Adsorbed layer on the square lattice, with a hard core, V₅ and V₇

The infinite square lattice consists of the integer points (x, y), with metric R² = x² + y². Each site has an occupation n = 0 or 1, and H = Σ V nᵢnⱼ, counting each pair once, with couplings labelled by symmetry class. No two particles may form a pair of class 1, 2, 3 or 4. The particles model adatoms on the hollow sites of an fcc(100) face, ignoring any lower symmetry of the substrate.

class | R² | example | pairs per site
1 | 1 | (0,0) to (1,0) | 2
2 | 2 | (0,0) to (1,1) | 2
3 | 4 | (0,0) to (2,0) | 2
4 | 5 | (0,0) to (2,1) | 4
5 | 8 | (0,0) to (2,2) | 2
7 | 10 | (0,0) to (3,1) | 4

Bound the least energy per site E₀ at each coverage θ from 0 to close packing, for (V₅, V₇) = (20, −9), (1, −1) and (20, 3).

With spatial averages θ = ⟨n⟩ and P = ⟨nᵢnⱼ⟩, the energy per site is E = 2V₅P₅ + 4V₇P₇. An inequality that holds in every state of a small cluster can be averaged over all the cluster's symmetry images. That makes it a linear constraint on these moments in any configuration, periodic or not. Below, a, b, c, … are the values on a cluster's sites, in order, and brackets give the classes of their pairs. Coexisting domains of two structures attain the chord between their points (θ, E). Kanamori's method proves a chord to be E₀ by writing E minus the chord as a sum of nonnegative terms.

For (20, −9), E = 40P₅ − 36P₇. A search of periodic cells suggests these structures, with moments (θ, P₅, P₇):
I: the empty lattice; (0, 0, 0); E = 0
II: particles only where 3x − y ≡ 0 mod 10 (10-site √10×√10 cell); (1/10, 0, 1/20); E = −9/5
III: particles only where 3x − y ≡ 0 mod 9 (9-site cell); (1/9, 0, 1/36); E = −1
IV: particles only where 3x − y ≡ 0 mod 8 (8-site cell); (1/8, 1/16, 1/16); E = 1/4

On the triangle a (0,0), b (3,1), c (0,2) [ac excluded; ab, bc in class 7], the integer N = a−b+c has ⟨N⟩ = θ and ⟨N²⟩ = 3θ − 4P₇, so N(N−1) ≥ 0 gives L₁ = θ − 2P₇ ≥ 0.
Chord I–II is exact, as E + 18θ = 18L₁ + 40P₅ ≥ 0.
On the 13-site cluster a (0,−1), b (1,−1), c (−1,0), d (0,0), e (1,0), f (2,0), g (−1,1), k (0,1), l (1,1), m (2,1), o (0,2), p (1,2), r (2,2), add these lines, whose means follow the arrows:
  b + g − (a + c + d + e + f + k + l + m + o + p) → −8θ
  am + bg + cp + fo → 4P₅
  ap + cm − (bo + fg) − 2(br + gr) → −4P₇
  ao + cf − (bp + gm) → 0, in a further class 6, with R² = 9
Over 32 allowed states the least sum is −1, so L₂ = 1 − 8θ + 4P₅ − 4P₇ ≥ 0.
Chord II–III is exact, as E − (72θ − 9) = 9L₂ + 4P₅ ≥ 0.
On a (0,0), b (1,0), c (2,0), d (0,1), e (1,1), f (2,1), g (0,2), k (1,2), l (2,2) [ab, ac, ad, ae, af, ag, ak, bc, bd, be, bf, bg, bk, bl, cd, ce, cf, ck, cl, de, df, dg, dk, dl, ef, eg, ek, el, fg, fk, fl, gk, gl, kl excluded; al, cg in 5], N = a+b+c+d+e+f+g+k+l has ⟨N⟩ = 9θ and ⟨N²⟩ = 9θ + 4P₅, so (N−1)(N−2) ≥ 0 gives L₃ = 1 − 9θ + 2P₅ ≥ 0.
Chord III–IV is exact, as E − (90θ − 11) = 9L₂ + 2L₃ ≥ 0.
On (1,0), (0,1), (3,2) [ab excluded; ac in 5; bc in 7], (a+b−c)(a+b−c−1) ≥ 0 gives L₄ = θ − P₅ − P₇ ≥ 0.
On a (1,−1), b (0,0), c (1,0), d (2,0), e (−1,1), f (0,1), g (1,1), k (2,1), l (0,2), m (1,2), o (2,2), add:
  −2(b + c + d + f + g + k + l + m + o) → −18θ
  2(bo + dl) − 2ae → 2P₅
  ao + eo → 2P₇
Over 22 allowed states the least sum is −2, so L₅ = 1 − 9θ + P₅ + P₇ ≥ 0.
Also 1/8 − θ = (1/8)L₄ + (1/8)L₅, so IV is close-packed.

So at chemical potential μ the ground state has θ = 1/10 for −18 < μ < 72 and θ = 1/9 for 72 < μ < 90. A linear program at fixed θ also bounds E₀, starting from the range that the one-site moment leaves each term alone (Fréchet's inequalities). The table gives its bound at the θ of II, III and IV as larger clusters are admitted, and the worst gap there, relative to |E| = 9/5 of II.

θ | 1/10 | 1/9 | 1/8 | gap
each term alone (Fréchet) | −18/5 | −4 | −9/2 | 264%
plus L on ≤ 3 sites | −9/5 | −2 | −9/4 | 139%
plus L on ≤ 9 sites | −9/5 | −2 | 1/4 | 56%
plus L on ≤ 11 sites | −9/5 | −2 | 1/4 | 56%
plus L on ≤ 13 sites | −9/5 | −1 | 1/4 | 0

For (1, −1), E = 2P₅ − 4P₇. The candidates are:
I: θ = 0, E = 0
II: θ = 1/10, E = −1/5
IV: θ = 1/8, E = −1/8

Chord I–II is exact, as E + 2θ = 2L₁ + 2P₅ ≥ 0.
Chord II–IV is exact, as E − (3θ − 1/2) = L₁ + (1/2)L₂ ≥ 0.
So θ = 1/10 for −2 < μ < 3. At θ = 1/10 the linear program's bound, with Fréchet's inequalities always kept, drops from −1/5 to −1/4 without L₁. No other single L matters there.

For (20, 3), E = 40P₅ + 12P₇. The candidates are:
I: θ = 0, E = 0
V: particles only at (0,0), with periods (3,0), (0,3) (9-site 3×3 cell); (1/9, 0, 0); E = 0
IV: θ = 1/8, E = 13/4

Chord I–V is exact, as E = 40P₅ + 12P₇ ≥ 0.
Chord V–IV is exact, as E − (234θ − 26) = 14L₃ + 12L₅ ≥ 0.
So θ = 1/9 for 0 < μ < 234. At θ = 1/8 the linear program's bound drops from 13/4 to 5/2 without L₅. No other single L matters there.

The searches whose results were kept took 0.2 s, with candidate clusters and inequalities already listed.